The mean repulsion in the lowest [3,1]Pᵉ level of four electrons on a many-valley donor of charge 10, from bounds on energies

In an isotropic effective-mass model, four electrons with spin and valley labels are bound to a fixed charge Z = 10. In the continuum and in effective hartree, H = Σᵢ(pᵢ²/2 − 10/rᵢ) + Σᵢ<ⱼ 1/rᵢⱼ. The sector [3,1]Pᵉ has an orbital function of Young symmetry [3,1] (three electrons can share an orbital, but not four), L = 1 and even parity, with multiplets at E₁ ≤ E₂ ≤ …. Enclose the mean of A = Σᵢ<ⱼ 1/rᵢⱼ in the exact state at E₁.

Bounds are rounded outwards (lower ones down, upper ones up), with the last percentage rounded down. Widths and that percentage come from the printed numbers.

Let E(s) be the lowest [3,1]Pᵉ level of H + sA. Using the exact state as a trial function for it gives E(s) ≤ E₁ + s⟨A⟩. So an upper bound on E₁ and a lower bound on E(s) confine ⟨A⟩, from below if s > 0 and from above if s < 0. With 320 Gaussians exp(−Σ aᵢⱼ rᵢ·rⱼ) times one component of u × v, with u and v linear in the rᵢ, projected on [3,1]Pᵉ, E₁ ≤ −108.62065. That state has ⟨A⟩ = 14.825, which isn't a bound. A separate calculation gives E₁ ≥ −108.623 and E₂ ≥ −105.043.

The free step is s = −1, where the sector begins with 1s²2p² at −125. It gives ⟨A⟩ ≤ 16.380. For comparison, unscreened orbitals (1s²2p²) have, in Slater integrals, F⁰(1s,1s) + 4F⁰(1s,2p) + 2G¹(1s,2p)/3 + F⁰(2p,2p) − F²(2p,2p)/5 = (5/8 + 236/243 + 224/6561 + 93/512 − 9/512)Z ≈ 1.7944Z = 17.944.

Smaller steps need Temple's inequality, and so a lower bound ρ on the second level of H + sA. For s > 0, A ≥ 0 lets ρ stay at −105.043. For s < 0, H + sA = (1 − |s|)H + |s|(H − A), so ρ = −105.043(1 − |s|) − 125|s| will do. We reoptimize the Gaussians for each s, and use the form of the inequality that weights the residual by inverse kinetic energy, in ball arithmetic. The sixth column is the width of E(s)'s enclosure divided by the size of s.
s | ρ | E(s) ≤ | E(s) ≥ | ⟨A⟩ | width per step | seconds
−0.1 | −107.039 | −110.11859 | −110.12358 | ≤ 15.030 | 0.050 | 170
−0.03 | −105.642 | −109.06680 | −109.07159 | ≤ 15.032 | 0.16 | 180
−0.01 | −105.243 | −108.76906 | −108.77381 | ≤ 15.316 | 0.48 | 180
0.01 | −105.043 | −108.47256 | −108.47755 | ≥ 14.310 | 0.50 | 180
0.03 | −105.043 | −108.17729 | −108.18290 | ≥ 14.591 | 0.19 | 180
0.1 | −105.043 | −107.15356 | −107.16268 | ≥ 14.579 | 0.091 | 190

The best steps are 0.03 and −0.1, so 14.591 ≤ ⟨A⟩ ≤ 15.030, a width of 3.0% of 14.825. At s = 0 the same inequality gives E₁ ≥ −108.62552, a width of only 0.0049. The upper bounds at s = 0 and ±0.1 bend as −1.5s², so a step costs about 1.5|s| + 0.0049/|s|. That is least at |s| = 0.057, where the two sides add up to 0.34, against the actual 0.44.

With −108.623 ≤ E₁ ≤ −108.62065, the virial theorem 2E₁ = ⟨A⟩ − 10⟨Σ1/rᵢ⟩ puts ⟨Σ1/rᵢ⟩ in [23.183, 23.228], against 25.00 without repulsion. By Jensen's inequality the mean distance between two electrons is at least 6/15.030 ≥ 0.399, and the trial state's is 0.647. The unscreened 17.944 is at least 19% too high.